Free energy of a spin-3/2 Heisenberg cluster on an open chain of 4

Quantum spins a, b, c, d of size 3/2 have H = ΣJ S·S′ = a·b + c·d − b·c. With ħ and Boltzmann's constant 1, bound F = −T ln Z at T = 2.

Bounds are rounded outwards (lower ones down, upper ones up), and the gaps between them come from the printed numbers.

There are 4⁴ = 256 states. With X = S(S + 1) = 15/4, the means mₙ of Hⁿ over them are m₁ = 0, m₂ = ΣJ²XX′/3 = (2×(15/4)² + (15/4)²)/3 = 225/16 and, with no triangles, m₃ = −ΣJ³XX′/6 = −(2×(15/4)² − (15/4)²)/6 = −75/32. Exact integer traces give the next ones as 121665/256, −69225/256, 88032945/4096, −207772845/8192.

Adding angular momenta, a·b ≥ −15/4, −b·c ≥ −9/4 and c·d ≥ −15/4, so H ≥ −39/4. Likewise a·b ≤ 9/4, −b·c ≤ 15/4 and c·d ≤ 9/4, so H ≤ 33/4.

Z/256 is the mean over the spectrum of φ(x) = exp(−(1/2)x), whose derivatives alternate in sign. A Gauss, Radau or Lobatto rule replaces the spectrum by a few weighted nodes with the same first K moments. It fixes none, one or both of those two ends as nodes, and the others are the roots of an orthogonal polynomial. By Hermite's remainder it overestimates Z if it has a node at −39/4, and otherwise underestimates it.
K = 2: Radau gives (25/194) φ(−39/4) + (169/194) φ(75/52) ≈ 16.88 + 0.42, so F ≥ −16.792.
   Radau gives (121/146) φ(−75/44) + (25/146) φ(33/4) ≈ 1.9434 + 0.0028, so F ≤ −12.422.
K = 3: Lobatto gives 0.068844 φ(−39/4) + 0.8217 φ(−50/177) + 0.1095 φ(33/4) ≈ 9.017 + 0.946 + 0.002, so F ≥ −15.689.
   Gauss, from the roots of 48x² + 8x − 675, gives 0.4889 φ((−1 − √2026)/12) + 0.5111 φ((−1 + √2026)/12) ≈ 3.3252 + 0.0817, so F ≤ −13.541.
K = 4: Radau, from the roots of 50800x² − 114496x − 537025, gives 0.0327911 φ(−39/4) + 0.595525 φ(−2.3142) + 0.371684 φ(4.5681) ≈ 4.295 + 1.894 + 0.038, so F ≥ −14.749.
   Radau, from the roots of 35440x² + 109952x − 321025, gives 0.32697 φ(−4.937) + 0.61388 φ(1.835) + 0.059152 φ(33/4) ≈ 3.860 + 0.245 + 0.001, so F ≤ −13.915.
K = 5: Lobatto, from the roots of x² + 0.67988x − 9.7426, gives 0.020066 φ(−39/4) + 0.44297 φ(−3.4797) + 0.4941 φ(2.800) + 0.04287 φ(33/4) ≈ 2.628 + 2.523 + 0.122 + 0.001, so F ≥ −14.416.
   Gauss, from the roots of x³ + 0.57105x² − 33.701x − 5.6866, gives 0.19290 φ(−6.0159) + 0.5829 φ(−0.1684) + 0.2242 φ(5.613) ≈ 3.905 + 0.634 + 0.014, so F ≤ −14.121.
K = 6: Radau, from the roots of x³ − 2.20901x² − 27.4348x + 23.7024, gives 0.011477 φ(−39/4) + 0.28824 φ(−4.7004) + 0.5316 φ(0.8294) + 0.1687 φ(6.080) ≈ 1.503 + 3.023 + 0.351 + 0.008, so F ≥ −14.263.
   Radau, from the roots of x³ + 3.93766x² − 23.2558x − 36.1823, gives 0.13286 φ(−6.6239) + 0.50825 φ(−1.352) + 0.33088 φ(4.039) + 0.028010 φ(33/4) ≈ 3.645 + 0.999 + 0.044 + 0.0005, so F ≤ −14.180.

Twenty traces took 0.01 s. Gaps are relative to −T ln 256 − F, which is 3.12 at the last row's midpoint, and K = 11 is skipped.
K | F ≥ | F ≤ | gap
6 | −14.263 | −14.180 | 2.7%
7 | −14.228 | −14.205 | 0.74%
8 | −14.2140 | −14.2094 | 0.15%
9 | −14.2121 | −14.2110 | 0.035%
10 | −14.21145 | −14.21127 | 0.0058%
12 | −14.2113470 | −14.2113421 | 0.00016%
13 | −14.21134458 | −14.21134383 | 2.4×10⁻⁵%
For the lower bound at K = 6, the floor −8.83 from a certified diagonalization gives −14.244.

Lieb's coherent-state bounds put Z/256 between those of classical spins of lengths S and S + 1. On this tree they are products of sinh(u)/u over bonds, where u is |J|/T times the two lengths. The shorter spins have u = 9/8 (×3) and the longer ones 25/8 (×3), so −18.84 ≤ F ≤ −12.30.

The susceptibility has χT = tr M²e^(−H/T)/Z, with M = ΣSᶻ. The same rules bound that trace, on the spectrum weighted by M², and it is divided by the opposite bound on Z. The mean of M² over all states is ΣX/3 = 5, that of M²H is (2/9)ΣJXX′ = 25/8, and higher powers of H give 50, 8935/128, 318475/256, 4351605/2048. With K = 12:
T | F ≥ | F ≤ | χT ≥ | χT ≤
8 | −45.237 | −45.236 | 4.472 | 4.473
4 | −23.891 | −23.890 | 3.782 | 3.783
2 | −14.212 | −14.211 | 2.504 | 2.505
1 | −10.453 | −10.450 | 1.203 | 1.210
1/2 | −9.31 | −9.19 | 0.38 | 0.72